Weighted clusters for the mixed-field Ising antiferromagnet on the anisotropic kagome lattice, J = (0.2, 1), g = 2, h = 0.2

Spins 1/2 with Pauli matrices X, Y, Z sit on the infinite anisotropic kagome lattice. Its 2D cell has three sites (A, B1, B2), and B1(0,1) is B1 shifted by (0,1) cells. Each cell's six bonds form two symmetry classes:
class 1, J₁ = 0.2: A–B1, A–B1(0,1), A–B2, A–B2(−1,1) (making a connected net)
class 2, J₂ = 1: B1–B2, B1–B2(−1,0) (making chains)
H = Σ J ZᵢZⱼ − h Σ Xᵢ − g Σ Zᵢ counts each bond once, with g = 2 and h = 0.2. Bound the ground-state energy per site, e.

Bounds are rounded outwards (lower ones down, upper ones up). Gaps and percentages come from the printed numbers.

Let z₁, z₂ be the means of ⟨ZZ⟩ over each class, x(A), x(B) those of ⟨X⟩ over each letter's sites and m(A), m(B) those of ⟨Z⟩ over each letter's sites. Then e = (4/15)z₁ + (2/3)z₂ − (1/15)x(A) − (2/15)x(B) − (2/3)m(A) − (4/3)m(B). A site's X term anticommutes with its half of its bonds plus its Z term, of norm 2.4 at an A site and 3.2 at a B site. Their squares add, so e ≥ −(1/3)√(0.2² + 2.4²) − (2/3)√(0.2² + 3.2²) ≥ −2.9403.

Any state bounds e from above. These repeat a unit along the given cell vectors, perhaps with commuting or disjoint gates on top, so that interval arithmetic can evaluate them on the infinite lattice.
optimized unit | repeated by | e ≤
three unentangled spins | (1,0) (0,1) | −1.3544
three spins with 6 commuting gates exp(−iθSᶻSᶻ), one a bond, in local axes | (1,0) (0,1) | −1.3545
one 16-site and two 1-site clusters | (2,1) (2,−2) | −1.3545
one 15-site cluster joined by three 4-site and one 3-site gate | (2,1) (1,−2) | −1.3546

For Anderson's cluster bound, spread one cell's total couplings, 0.8 for z₁, 2 for z₂, −0.2 for x(A), −0.4 for x(B), −2 for m(A) and −4 for m(B), over the matching terms in a cluster, to make an operator W. Averaged over its symmetry copies, ⟨W⟩ = 3e in the ground state, so e ≥ λ/3 for its lowest eigenvalue λ. The weights can be tuned, and other terms added with weights that cancel over equivalent places, since neither changes that average. These are six of 48 clusters tried with tuned weights, each the best trade-off of bound and simplicity in its size range, except IV, picked as a weaker contrast:
I, a triangle with two of its six neighbours: A, B1, B2, B1(1,0), B2(−1,0)
II, a class-2 bond with four of its five neighbours: B1, B2, A(0,−1), A(1,−1), B1(1,0), B2(−1,0)
III, A with its four neighbours and four further sites: A, B1, B2, B1(0,1), B2(−1,1), B1(1,0), B2(−1,0), B2(0,1), B1(−1,1)
IV, A with its four neighbours and four further sites: A, B1, B2, B1(0,1), B2(−1,1), A(0,1), A(0,−1), A(1,−1), A(−1,1)
V, A with its four neighbours and six further sites: A, B1, B2, B1(0,1), B2(−1,1), B1(1,0), B2(−1,0), B2(0,1), B1(−1,1), A(1,0), A(−1,0)
VI, A with its four neighbours and eight further sites: A, B1, B2, B1(0,1), B2(−1,1), B1(1,0), B2(−1,0), B2(0,1), B1(−1,1), A(0,1), A(0,−1), A(1,−1), A(−1,1)

The table has certified lower bounds on e, with the number of free weights in brackets. The gap is from a row's best bound to the best trial state's energy, relative to that energy's magnitude, 1.3546.
cluster | sites | bonds by class | equal weights | tuned weights | added pair terms | added three-site terms | gap | seconds
I | 5 | 2+3 | −1.5746 | −1.3560 (3) | −1.3559 (8) | −1.3559 (12) | 0.096% | <0.1
II | 6 | 4+3 | −1.4486 | −1.3560 (4) | −1.3559 (13) | −1.3559 (21) | 0.096% | 0.1
III | 9 | 4+6 | −1.5746 | −1.3560 (3) | −1.3559 (13) | −1.3559 (31) | 0.096% | 0.3
IV | 9 | 8+2 | −1.3703 | −1.3701 (3) | −1.3701 (8) | −1.3701 (12) | 1.1% | 0.3
V | 11 | 8+6 | −1.4484 | −1.3560 (6) | −1.3559 (26) | not run | 0.096% | 1
VI | 13 | 12+6 | −1.4893 | −1.3560 (7) | −1.3559 (36) | not run | 0.096% | 16
On I, tuned weights close 99% of the gap from −1.5746, added pair terms 0.045% and added three-site terms none. The 6 sites of II beat the 9 of IV by 0.0142.

Number the sites of I from 1 to 5. Each row's terms share its weight evenly.
for | terms | equal weight | mean in a ground state of that W | tuned weight
z₁ | 1–2, 1–3 | 0.8 | −0.004 | 0.8
z₂ | 2–3 | 2/3 | −0.957 | 1.1
z₂ | 2–5, 3–4 | 4/3 | −0.023 | 0.9
x(A) | 1 | −0.2 | 0.100 | −0.2
x(B) | 2, 3 | −0.2 | 0.287 | −0.3
x(B) | 4, 5 | −0.2 | 0.171 | −0.1
m(A) | 1 | −2 | 0.995 | −2
m(B) | 2, 3 | −2 | −0.004 | −3.3
m(B) | 4, 5 | −2 | 0.979 | −0.7
Equal weights let m(B) be −0.004 on site 2 but 0.979 on the equivalent site 4. Tuning gives these two terms the weights −1.7 and −0.35, and both means become 0.065 in a mixture of the tuned W's lowest states. With these rounded weights, interval Cholesky factorization proves W ≥ −4.0685, so e ≥ −1.3562. The table's −1.3560 comes from a separate certificate, with the weights tuned to seven decimals.

The best lower bound is the table's entry for I with added pair terms, whose certificate isn't printed. So −1.3559 ≤ e ≤ −1.3546. Diagonalizing 12 sites with periods (2,0) (1,−2) gives an uncertified −1.3558.

Retuning cluster III, without added terms, at other values of h gives these bounds, beside some of its uncertified means:
h | e ≥ | x(A) | x(B)
0 | −1.3334 | 0.00 | 0.00
0.4 | −1.4246 | 0.22 | 0.56
0.6 | −1.5274 | 0.33 | 0.69
1 | −1.7864 | 0.51 | 0.80
Used as a trial state at another h, the original ground state has energy e + (−(1/3)x(A) − (2/3)x(B))(h − 0.2), which can't be below that row's bound. Since e ≤ −1.3546, h = 0.4 gives (1/3)x(A) + (2/3)x(B) ≤ (−1.4246 + 1.3546)/(−0.2) ≤ 0.350 and h = 0 gives (1/3)x(A) + (2/3)x(B) ≥ (−1.3334 + 1.3546)/0.2 ≥ 0.106.